A massless particle in a potential that changes its power: local-energy bounds for a nonlocal operator

In the continuum in three dimensions (ħ = c = 1), H = |p| + V(r), where |p| = √(−∇²) and V = 0.5(1 + r²)^(1/4). Bound the lowest level E for ℓ = 0, ℓ = 1 and ℓ = 3. Gaps are relative to the kinetic energy.

Bounds are rounded outwards (lower ones down, upper ones up). Gaps come from the printed numbers.

Dividing out r^ℓ turns each sector into the radial problem in D = 3 + 2ℓ dimensions. The kernel of |p| is negative off the diagonal, so Barta's inequality survives: E ≥ inf L, with L = V + (|p|ψ)/ψ, for any positive ψ. Take ψ = z^h Q(z), with z = a²/(a² + r²), h = (D + 1)/2 and a polynomial Q. Since z^h is the Poisson kernel, |p| acts on it by a derivative in a, and further derivatives give |p|z^(h+j) = z^h Tⱼ(z)/a, with T₀ = 2hz − 1 and Tⱼ₊₁ = Tⱼ + [Tⱼ/2 − (1 − z)(hTⱼ + zTⱼ′)]/(h + j). For each number of terms, a is chosen anew and linear programs choose Q, which is rounded to integers, and interval arithmetic proves each infimum. The tables show L at a few radii, the Ritz upper bound from the same functions, and the gap between the two bounds.

For ℓ = 0, D = 3, and the recursion starts with T₀ = −1 + 4z, T₁ = −1/4 − 2z + 6z², T₂ = −1/8 − z/2 − 3z² + 8z³ and T₃ = −5/64 − z/4 − 3z²/4 − 4z³ + 10z⁴.
- a = 4 and Q = 1 give L = V + (−1 + 4z)/4 ≥ 1.25, tightest at r = 0. This ψ has ⟨|p|⟩ = 3/8 and ⟨V⟩ ≈ 0.91678.
- a = 4 and Q = 12 + z give L = V + (−49 + 184z + 24z²)/(16Q) ≥ 1.258, tightest at r ≈ 4.4.
- a = 3 and Q = 15 − 18z + 8z² give L = V + (−23 + 184z − 264z² + 128z³)/(6Q) ≥ 1.274, tightest at r ≈ 4.5.
- a = 4 and Q = 4 + 11z − 18z² + 9z³ give L = V + (−333 + 48z + 7248z² − 11520z³ + 5760z⁴)/(256Q) ≥ 1.2817, tightest at r ≈ 1.9 and 5.0.
- a = 4 and Q = 2 + 349z − 912z² + 1193z³ − 806z⁴ + 228z⁵ give L ≥ 1.2872, tightest at r ≈ 1.7, 3.3 and 5.9.
terms | L(0.6) | L(2) | L(4) | L(8) | L(20) | lower | upper | gap | lower bound's time
1 | 1.268 | 1.298 | 1.265 | 1.370 | 2.026 | 1.25 | 1.2918 | 11% | 10 ms
2 | 1.281 | 1.302 | 1.260 | 1.362 | 2.020 | 1.258 | 1.2912 | 8.5% | 0.2 s
3 | 1.314 | 1.279 | 1.277 | 1.367 | 2.020 | 1.274 | 1.2906 | 4.3% | 0.3 s
4 | 1.2870 | 1.2818 | 1.2850 | 1.3378 | 1.9522 | 1.2817 | 1.28814 | 1.7% | 0.3 s
6 | 1.28916 | 1.28736 | 1.28758 | 1.29444 | 1.4465 | 1.2872 | 1.287970 | 0.20% | 0.4 s
With up to eight terms Ritz reaches 1.287969, which leaves a gap of 0.20% of the kinetic energy, itself about 0.390.

For ℓ = 1, D = 5, and the recursion starts with T₀ = −1 + 6z, T₁ = −1/6 − 2z + 8z², T₂ = −1/16 − 3z/8 − 3z² + 10z³ and T₃ = −1/32 − 3z/20 − 3z²/5 − 4z³ + 12z⁴.
- a = 5 and Q = 1 give L = V + (−1 + 6z)/5 ≥ 1.5, tightest at r = 0. This ψ has ⟨|p|⟩ = 1/2 and ⟨V⟩ ≈ 1.05572.
- a = 5 and Q = 6 + z give L = V + (−37 + 204z + 48z²)/(30Q) ≥ 1.517, tightest at r ≈ 5.9.
- a = 4 and Q = 4 − 6z + 3z² give L = V + (−51 + 558z − 912z² + 480z³)/(64Q) ≥ 1.542, tightest at r ≈ 2.5 and 5.8.
- a = 5 and Q = 6 + 13z − 27z² + 15z³ give L = V + (−667 + 1716z + 16896z² − 31680z³ + 17280z⁴)/(480Q) ≥ 1.547, tightest at r ≈ 3.0 and 5.8.
- a = 5 and Q = 1 + 336z − 928z² + 1227z³ − 834z⁴ + 240z⁵ give L ≥ 1.5512, tightest at r ≈ 3.1.
terms | L(0.8) | L(2.5) | L(5) | L(10) | L(25) | lower | upper | gap | lower bound's time
1 | 1.536 | 1.580 | 1.529 | 1.625 | 2.347 | 1.5 | 1.5558 | 11% | 8 ms
2 | 1.558 | 1.590 | 1.524 | 1.616 | 2.340 | 1.517 | 1.5557 | 7.8% | 0.1 s
3 | 1.640 | 1.542 | 1.546 | 1.633 | 2.348 | 1.542 | 1.5550 | 2.6% | 0.2 s
4 | 1.5669 | 1.5487 | 1.5484 | 1.6195 | 2.3147 | 1.547 | 1.55335 | 1.3% | 0.2 s
6 | 1.5617 | 1.5518 | 1.5514 | 1.5807 | 1.9359 | 1.5512 | 1.55321 | 0.41% | 0.4 s
With up to eight terms Ritz reaches 1.55320, which leaves a gap of 0.40% of the kinetic energy, itself about 0.496.

For ℓ = 3, D = 9, and the recursion starts with T₀ = −1 + 10z, T₁ = −1/10 − 2z + 12z², T₂ = −1/40 − z/4 − 3z² + 14z³ and T₃ = −1/112 − z/14 − 3z²/7 − 4z³ + 16z⁴.
- a = 6 and Q = 1 give L = V + (−1 + 10z)/6 ≥ 1.85, tightest at r ≈ 8.7. This ψ has ⟨|p|⟩ = 3/4 and ⟨V⟩ ≈ 1.186004.
- a = 6 and Q = 5 − 2z give L = V + (−4 + 45z − 20z²)/(5Q) ≥ 1.866, tightest at r ≈ 8.6.
- a = 6 and Q = 25 − 44z + 24z² give L = V + (−53 + 830z − 1500z² + 840z³)/(15Q) ≥ 1.9116, tightest at r ≈ 7.7.
- a = 6 and Q = 9 + 603z − 2519z² + 4337z³ − 3548z⁴ + 1142z⁵ give L ≥ 1.9165, tightest at r ≈ 5.5 and 9.0.
- With four terms the search removed under 15% of the error, so no bound is listed.
terms | L(1.2) | L(4) | L(8) | L(15) | L(40) | lower | upper | gap | lower bound's time
1 | 2.061 | 2.002 | 1.853 | 2.002 | 3.033 | 1.85 | 1.9361 | 14% | 10 ms
2 | 1.975 | 1.987 | 1.869 | 2.016 | 3.041 | 1.866 | 1.9203 | 8.6% | 0.2 s
3 | 2.0588 | 1.9136 | 1.9119 | 2.0595 | 3.064 | 1.9116 | 1.91992 | 1.3% | 0.3 s
6 | 2.2098 | 1.9191 | 1.9173 | 1.9914 | 2.8219 | 1.9165 | 1.91877 | 0.36% | 0.5 s
With up to eight terms Ritz reaches 1.91876, which leaves a gap of 0.36% of the kinetic energy, itself about 0.628.

The step from ℓ = 0 to ℓ = 1 is between 0.2632 and 0.2660.